Ising model on the honeycomb lattice, with J₁, J₃, J₅ and h

The infinite honeycomb lattice consists of the integer points (x, y) with x − y not divisible by 3, with metric R² = x² + xy + y². Each site has a spin σ = ±1, and H = Σ J σᵢσⱼ − Σ h σᵢ, counting each pair once, with couplings labelled by symmetry class.

class | R² | example | pairs per site
1 | 1 | (1,0) to (0,1) | 3/2
3 | 4 | (−1,0) to (1,0) | 3/2
5 | 9 | (−2,0) to (1,0) | 3

Bound the ground-state energy per site, E₀, for (J₁, J₃, J₅, h) = (−6, 1, 1, 1), (2, −2, 1, 6), (4, 4, 1, 15) and (20, 10, 5, 97).

With spatial averages M = ⟨σ⟩ and C = ⟨σᵢσⱼ⟩, the energy per site is E = (3/2)J₁C₁ + (3/2)J₃C₃ + 3J₅C₅ − hM. An inequality that holds in every state of a small cluster can be averaged over all the cluster's symmetry images. That makes it a linear constraint on these moments in any configuration, periodic or not. Below, a, b, c, … are the values on a cluster's sites, in order, and brackets give the classes of their pairs. Each step adds a constraint that the last optimum violates, and minimizes E again. The steps were picked from a wider search, with the final certificate known.

For (−6, 1, 1, 1), E = −M − 9C₁ + (3/2)C₃ + 3C₅. Term by term, E ≥ −29/2 at the moments (M, C₁, C₃, C₅) = (1, 1, −1, −1).
On the pair a (−2,0), b (1,0) [in class 5], L₁ = ⟨(1−a)(1−b)⟩ = 1 − 2M + C₅ ≥ 0. It was −2 at the last optimum; now linear programming gives E ≥ −27/2 at (0, 1, −1, −1).
On the equilateral triangle a (0,1), b (3,1), c (0,4) [all pairs in class 5], ⟨(a+b+c)²⟩ = 3 + 6C₅ ≥ 1, as the sum is odd, so L₂ = 1 + 3C₅ ≥ 0. It was −2; now E ≥ −71/6 at (1/3, 1, −1, −1/3).
On (−1,0), (1,0) [in class 3], L₃ = ⟨(1−a)(1−b)⟩ = 1 − 2M + C₃ ≥ 0. It was −2/3; now E ≥ −23/2 at (0, 1, −1, −1/3).
On (−1,0), (1,0), (2,0) [bc in class 1; ab in 3; ac in 5], (a+b−c)² ≥ 1 gives L₄ = 1 − C₁ + C₃ − C₅ ≥ 0. It was −2/3; now E ≥ −65/6 at (1/3, 1, −1/3, −1/3).
On a (0,2), b (0,1), c (1,0), d (2,0) [ab, bc, cd in 1; da in 3], one of a = b, b = c, c = d, d ≠ a must fail. Their failure rates obey 3(1 − C₁)/2 + (1 + C₃)/2 ≥ 1, or L₅ = 2 − 3C₁ + C₃ ≥ 0. It was −4/3; now E ≥ −53/6 at (1/3, 1, 1, −1/3).
On the sites of L₄, (a−b+c)² ≥ 1 gives L₆ = 1 − C₁ − C₃ + C₅ ≥ 0. It was −4/3; now E ≥ −22/3 at (1/3, 2/3, 0, −1/3).
On (1,0), (2,0), (0,1) [ab, ac in 1; bc in a further class 2, with R² = 3], (b+c−a)² ≥ 1 gives 1 − 2C₁ + C₂ ≥ 0. On the centred triangle a (−1,0), b (2,0), c (0,1), d (−1,3) [ac, bc, cd in 2; ab, ad, bd in 5], ⟨(a+b−c+d−1)²⟩ = 5 − 4M + 6C₅ − 6C₂ ≥ 1, so 2 − 2M + 3C₅ − 3C₂ ≥ 0. Adding these two with weights 3 and 1 cancels C₂ and leaves L₇ = 5 − 2M − 6C₁ + 3C₅ ≥ 0. It was −2/3; now E ≥ −7 at (0, 2/3, 0, −1/3).
The certificate is E + 7 = (3/8)L₂ + (15/8)L₅ + (3/8)L₆ + (1/2)L₇, in which no term is negative. From above, a search of periodic cells suggests σ = −1 only where x − y ≡ 1, 2, 4, 5 mod 12 (8-site cell). Per cell 2 of 12, 6 of 12 and 16 of 24 pairs are antiparallel, which matches the optimum, so E₀ = −7.
Relative to the ordering energy (a uniformly random configuration’s energy minus this one’s), 7, the gap went 107%, 93%, 69%, 64%, 55%, 26%, 4.8%, 0, and dropping one constraint reopens it to 11% (L₂), 36% (L₅), 7.1% (L₆) or 4.8% (L₇). For general couplings the multipliers are (J₁ + 3J₃ + 8J₅ − 2h)/8 on L₂, (3J₃ − 3J₁ − 6h)/8 on L₅, (−3J₁ − 9J₃ − 6h)/8 on L₆ and h/2 on L₇. Varying J₅ alone, the proof holds for J₅ ≥ 5/8. Below 5/8 the structure is beaten by σ = +1 everywhere, with moments (1, 1, 1, 1).

For (2, −2, 1, 6), E = −6M + 3C₁ − 3C₃ + 3C₅. With L₁ to L₇, E ≥ −9 at (1, −1, 1, 1).
On (1,0), (0,1) [in class 1], L₈ = ⟨(1−a)(1−b)⟩ = 1 − 2M + C₁ ≥ 0. It was −2; now E ≥ −7 at (1/3, −1/3, 1, −1/3).
On a (1,−1), b (−1,0), c (1,0), d (2,0), e (0,1) [ac, cd, ce in 1; ab, ad, ae, be, de in 2; bc in 3; bd in 5], ⟨(2a−2b+3c+d+2e−1)²⟩ = 23 − 12M + 30C₁ − 12C₃ − 4C₅ ≥ 1, so L₉ = 11 − 6M + 15C₁ − 6C₃ − 2C₅ ≥ 0. It was −4/3; now E ≥ −139/21 at (1/3, −17/63, 59/63, −1/3).
On a (1,0), b (2,0), c (−1,1), d (0,1), e (0,2), add these lines, whose means follow the arrows:
  −(a + c + d + e) → −4M
  3de + ab + ad + cd → 6C₁
  −3be → −3C₃
  ac + ce − 2bd → 0, in class 2
Over 2⁵ states the least sum is −5, so L₁₀ = 5 − 4M + 6C₁ − 3C₃ ≥ 0. It was −16/21; now E ≥ −55/9 at (1/3, −5/27, 23/27, −1/3).
On a (1,0), b (4,0), c (0,1), d (2,1), e (3,1), f (0,4), add:
  d − (a + e + f) − 2c → −4M
  2ac − de → C₁
  −3cd → −3C₃
  2(ce + cf) + ef → 5C₅
  bd − ad → 0, in class 2
  ae − df → 0, in a further class 4, with R² = 7
  af − bc → 0, in a further class 7, with R² = 13
Over 2⁶ states the least sum is −5, so L₁₁ = 5 − 4M + C₁ − 3C₃ + 5C₅ ≥ 0. It was −20/27; now E ≥ −6 at (1/2, 0, 1, 0).
The certificate is E + 6 = (3/2)L₁ + (9/20)L₁₀ + (3/10)L₁₁ + (3/4)(1 − C₃). Take σ = −1 only at (0,1), (2,1), with periods (2,2), (−2,4) (8-site 2×2 cell). Per cell 6 of 12, 0 of 12 and 12 of 24 pairs are antiparallel, which matches the optimum, so E₀ = −6.
Relative to the ordering energy, 6, the gap went 50%, 17%, 10%, 1.9%, 0, and dropping one constraint reopens it to 1.7% (L₁₀) or 1.9% (L₁₁). Dropping just L₁ costs nothing. The simpler choice of σ = −1 only where x + y ≡ 0 mod 2 (4-site cell) has moments (0, −1/3, 1, −1/3), so the certificate's nonzero term is L₁ = 2/3, and it lies (3/2)·(2/3) = 1 above the lower bound.

For (4, 4, 1, 15), E = −15M + 6C₁ + 6C₃ + 3C₅. With L₁ to L₁₁, E ≥ −13 at (0, −1, −1, −1/3).
On the sites of L₄, (a+b+c)² ≥ 1 gives L₁₂ = 1 + C₁ + C₃ + C₅ ≥ 0. It was −4/3; now E ≥ −10 at (1/3, −1/3, −1/3, −1/3).
On a (1,0), b (2,0), c (0,1), d (0,2) [ab, ac, cd in 1; ad, bc in 2; bd in 3], ⟨(a+b+c+d−1)²⟩ = 5 − 8M + 6C₁ + 2C₃ + 4C₂ ≥ 1, so 2 − 4M + 3C₁ + C₃ + 2C₂ ≥ 0. On the centred triangle a (3,−2), b (−1,0), c (1,0), d (1,2) [ac, bc, cd in 3; ab, ad, bd in a further class 6, with R² = 12], ⟨(a+b+c+d−1)²⟩ = 5 − 8M + 6C₃ + 6C₆ ≥ 1, so 2 − 4M + 3C₃ + 3C₆ ≥ 0. On a (0,−1), b (−2,0), c (1,0), d (−3,2), e (0,2) [ab, ac, bd, ce in 2; ad, ae, bc, de in 5; be, cd in 6], ⟨(a−b−c+d+e)²⟩ = 5 + 8C₅ − 8C₂ − 4C₆ ≥ 1, so 1 + 2C₅ − 2C₂ − C₆ ≥ 0. Adding these three with weights 3, 1 and 3 cancels C₂ and C₆ and leaves L₁₃ = 11 − 16M + 9C₁ + 6C₃ + 6C₅ ≥ 0. It was −4/3; now E ≥ −48/5 at (1/5, −3/5, −3/5, 1/5).
The certificate is E + 48/5 = 3L₃ + (21/10)L₈ + (6/5)L₁₂ + (3/10)L₁₃. Take σ = −1 only at (0,−13), (1,−12), (2,−11), (2,−8), (3,−7), (4,−6), (2,−3), (0,−2), (3,−2), (1,−1), (4,−1), (−8,0), (−1,0), (2,0), (5,0), (10,0), (13,0), (−7,1), (−3,1), (0,1), (3,1), (6,1), (11,1), (14,1), (−12,2), (−2,2), (4,2), (−11,3), (−8,3), (2,3), (−6,4), (−1,4), (3,4), (1,5), (0,7), (1,8), (0,11), (1,12), (0,14), (1,15), with periods (5,5), (15,−15) (100-site cell). Per cell 120 of 150, 120 of 150 and 104 of 300 pairs are antiparallel, and the moments are (1/5, −3/5, −3/5, 23/75), so −48/5 ≤ E₀ ≤ −232/25. The gap, (6/5)·(8/75) + (3/10)·(16/25) = 8/25, comes from L₁₂ = 8/75 and L₁₃ = 16/25. The search did not close it.
Relative to the ordering energy, 232/25, the gap went 40%, 7.8%, 3.4%, and dropping one constraint widens it to 23% (L₃), 7.4% (L₈), 7.8% (L₁₂) or 7.8% (L₁₃). The simpler choice of σ = −1 only where x − y ≡ 2 mod 3 (2-site cell) has moments (0, −1, −1, 1), so the certificate's nonzero term is L₁₃ = 2, and it lies (3/10)·2 = 3/5 above the lower bound.

For (20, 10, 5, 97), E = −97M + 30C₁ + 15C₃ + 15C₅. With L₁ to L₁₃, E ≥ −665/13 at (5/13, −3/13, −3/13, −3/13).
On a (2,−2), b (3,−2), c (0,−1), d (1,−1), e (3,−1), f (−1,0), g (1,0), k (2,0), l (−1,1), m (0,1), o (2,1), p (0,2), r (1,2), add:
  −3g − 4(a + c + e + l + o + p) − 5(b + f + r) − 6(d + k + m) → −60M
  ab + ad + be + cd + cf + dg + ek + fl + gk + gm + ko + lm + mp + or + pr → 15C₁
  2(bg + fg + gr) + ak + cm + de + dl + kp + mo → 12C₃
  2(al + ao + ce + cp + ep + lo) + bm + dr + fk → 15C₅
  bd + bk + df + dk + dm + fm + km + kr + mr − (ac + ag + cg + eg + eo + gl + go + gp + lp) → 0, in class 2
  bf + br + fr − (ap + co + el) → 0, in class 6
Over 2¹³ states the least sum is −30, so L₁₄ = 10 − 20M + 5C₁ + 4C₃ + 5C₅ ≥ 0. It was −12/13; now E ≥ −97/2 at (1/2, 0, 0, 0).
The certificate is E + 97/2 = (5/8)L₁ + (7/2)L₃ + (125/8)L₈ + (23/8)L₁₄. Take σ = −1 only where x − y ≡ 1, 8 mod 12 (8-site cell). Per cell 6 of 12, 6 of 12 and 12 of 24 pairs are antiparallel, which matches the optimum, so E₀ = −97/2.
Relative to the ordering energy, 97/2, the gap went 5.5%, 0, and dropping one constraint reopens it to 0.57% (L₁), 3.6% (L₃), 20% (L₈) or 5.5% (L₁₄). As C₃ = −(5/4)L₁ − (5/4)L₈ + (1/4)L₁₄, any configuration within ε of E₀ has −2ε ≤ C₃ ≤ (2/23)ε.

The searches whose results were kept took 2 s.